Sharing out the kinetic energy in Li₂H₄⁹⁺ as a piece of the face-centred cubic lattice

Nuclei 1–6, of charges 1, 3, 1, 1, 3, 1, are fixed at (0,1,1), (1,1,0), (1,3,0), (2,0,0), (2,2,0) and (3,2,1), in units of 0.6/√2. An electron in ℝ³, at distances r₁, …, r₆ from them, has H = −½Δ − 1/r₁ − 3/r₂ − 1/r₃ − 1/r₄ − 3/r₅ − 1/r₆ in atomic units. How well do fragments of fewer than 6 nuclei bound its ground energy E from below?

Bounds are rounded outwards (lower ones down, upper ones up). Gaps, and the percentages of them closed, come from the printed bounds.

The point group C₂ makes the sites within {1,6}, {2,5} and {3,4} equivalent. The distances are
site | to 1 | to 2 | to 3 | to 4 | to 5 | to 6
1 | 0 | 0.6 | 1.04 | 1.04 | 1.04 | 1.34
2 | 0.6 | 0 | 0.849 | 0.6 | 0.6 | 1.04
3 | 1.04 | 0.849 | 0 | 1.34 | 0.6 | 1.04

If H is an average of Hamiltonians with charges on fewer sites, E is at least the average of their ground energies, since H's ground state is a trial state for each of these fragments. If each fragment's weight is shared among its images under C₂, it's enough to match the total charges 2 on {1,6}, 6 on {2,5} and 2 on {3,4}. Single atoms do best with charge 10 each and the weights 1/5, 3/5 and 1/5, which gives E ≥ −50. For more sites, a search with linear programs picks weights, and charges in steps of 0.5. Beyond pairs it skips some sets of sites, favouring the most spread out. Pairs are certified in spheroidal coordinates, larger fragments by Birman–Schwinger.

With nearest-neighbour pairs:
−½Δ − 5/r₁ − 5/r₂ (sites 0.6 apart) ≥ −22.78, weight 2/5
−½Δ − 5/r₂ − 5/r₄ (sites 0.6 apart) ≥ −22.78, weight 2/5
−½Δ − 5/r₂ − 5/r₅ (sites 0.6 apart) ≥ −22.78, weight 1/5
The charges add up: (2/5)(5) = 2 on {1,6}; (2/5)(5) + (2/5)(5) + (1/5)(10) = 6 on {2,5}; (2/5)(5) = 2 on {3,4}. So E ≥ −(2/5)(22.78) − (2/5)(22.78) − (1/5)(22.78) ≥ −22.78.

With all pairs:
−½Δ − 5/r₁ − 5/r₅ (sites 1.04 apart) ≥ −17.85, weight 2/5
−½Δ − 5/r₂ − 5/r₃ (sites 0.849 apart) ≥ −19.39, weight 2/5
−½Δ − 5/r₂ − 5/r₅ (sites 0.6 apart) ≥ −22.78, weight 1/5
The charges add up: (2/5)(5) = 2 on {1,6}; (2/5)(5) + (2/5)(5) + (1/5)(10) = 6 on {2,5}; (2/5)(5) = 2 on {3,4}. So E ≥ −(2/5)(17.85) − (2/5)(19.39) − (1/5)(22.78) ≥ −19.46.

With triples:
−½Δ − 3/r₁ − 2.5/r₂ − 3.5/r₅ (sites 0.6, 1.04, 0.6 apart) ≥ −14.62, weight 5/131
−½Δ − 3.5/r₁ − 3/r₂ − 4/r₅ ≥ −18.14, weight 34/131
−½Δ − 4/r₁ − 3.5/r₄ − 4/r₅ (sites 1.04, 1.04, 0.849 apart) ≥ −17.06, weight 32/131
−½Δ − 3.5/r₂ − 2.5/r₃ − 3/r₅ (sites 0.849, 0.6, 0.6 apart) ≥ −15.69, weight 60/131
The charges add up: (5/131)(3) + (34/131)(3.5) + (32/131)(4) = 2 on {1,6}; (5/131)(6) + (34/131)(7) + (32/131)(4) + (60/131)(6.5) = 6 on {2,5}; (32/131)(3.5) + (60/131)(2.5) = 2 on {3,4}. So E ≥ −(5/131)(14.62) − (34/131)(18.14) − (32/131)(17.06) − (60/131)(15.69) ≥ −16.62.

With quadruples:
−½Δ − 2/r₁ − 3/r₂ − 3/r₅ − 2/r₆ (sites 0.6, 1.04, 1.34, 0.6, 1.04, 0.6 apart) ≥ −15.69, weight 1/2
−½Δ − 3/r₂ − 1.5/r₃ − 1.5/r₄ − 3/r₅ (sites 0.849, 0.6, 0.6, 1.34, 0.6, 0.849 apart) ≥ −14.80, weight 1/4
−½Δ − 3/r₂ − 2.5/r₃ − 2.5/r₄ − 3/r₅ ≥ −17.84, weight 1/4
The charges add up: (1/2)(4) = 2 on {1,6}; (1/2)(6) + (1/4)(6) + (1/4)(6) = 6 on {2,5}; (1/4)(3) + (1/4)(5) = 2 on {3,4}. So E ≥ −(1/2)(15.69) − (1/4)(14.80) − (1/4)(17.84) ≥ −16.01.

All 6 nuclei together, with 10 Sturmian shells each, give −15.882 ≤ E ≤ −15.838 in 2.9 s. Gaps are measured from −15.838.
fragments | site sets tried | lower | gap/(−E) | previous gap closed | added time
atoms | 3 | −50 | 216% | – | –
nearest-neighbour pairs | 3 | −22.78 | 44% | 80% | 0.2 s
all pairs | 8 | −19.46 | 23% | 48% | 0.4 s
triples | 7 | −16.62 | 4.9% | 78% | 16 s
quadruples | 8 | −16.01 | 1.1% | 78% | 26 s

By weight, the chosen pairs are 0.876 apart, against 0.908 over all 15 pairs. Searching again without one pair and its equivalents takes −19.46 to −22.35 for {2,5}, −20.15 for {1,5} and −19.54 for {2,3}. The pair bound lets each fragment choose its own state, with these uncertified moments:
state | ⟨−½Δ⟩ | ⟨1/r⟩ at 1,6 | ⟨1/r⟩ at 2,5 | ⟨1/r⟩ at 3,4
{1,5}, charges 5, 5 | 11.1 | 2.90 | 2.90 | –
{2,3}, charges 5, 5 | 10.9 | – | 3.03 | 3.03
{2,5}, charges 5, 5 | 11.9 | – | 3.46 | –
all 6 | 6.0 | 1.30 | 2.73 | 1.46
On average they pay 11.2 of kinetic energy for 30.7 of attraction, where the real state pays 6.0 for 21.8.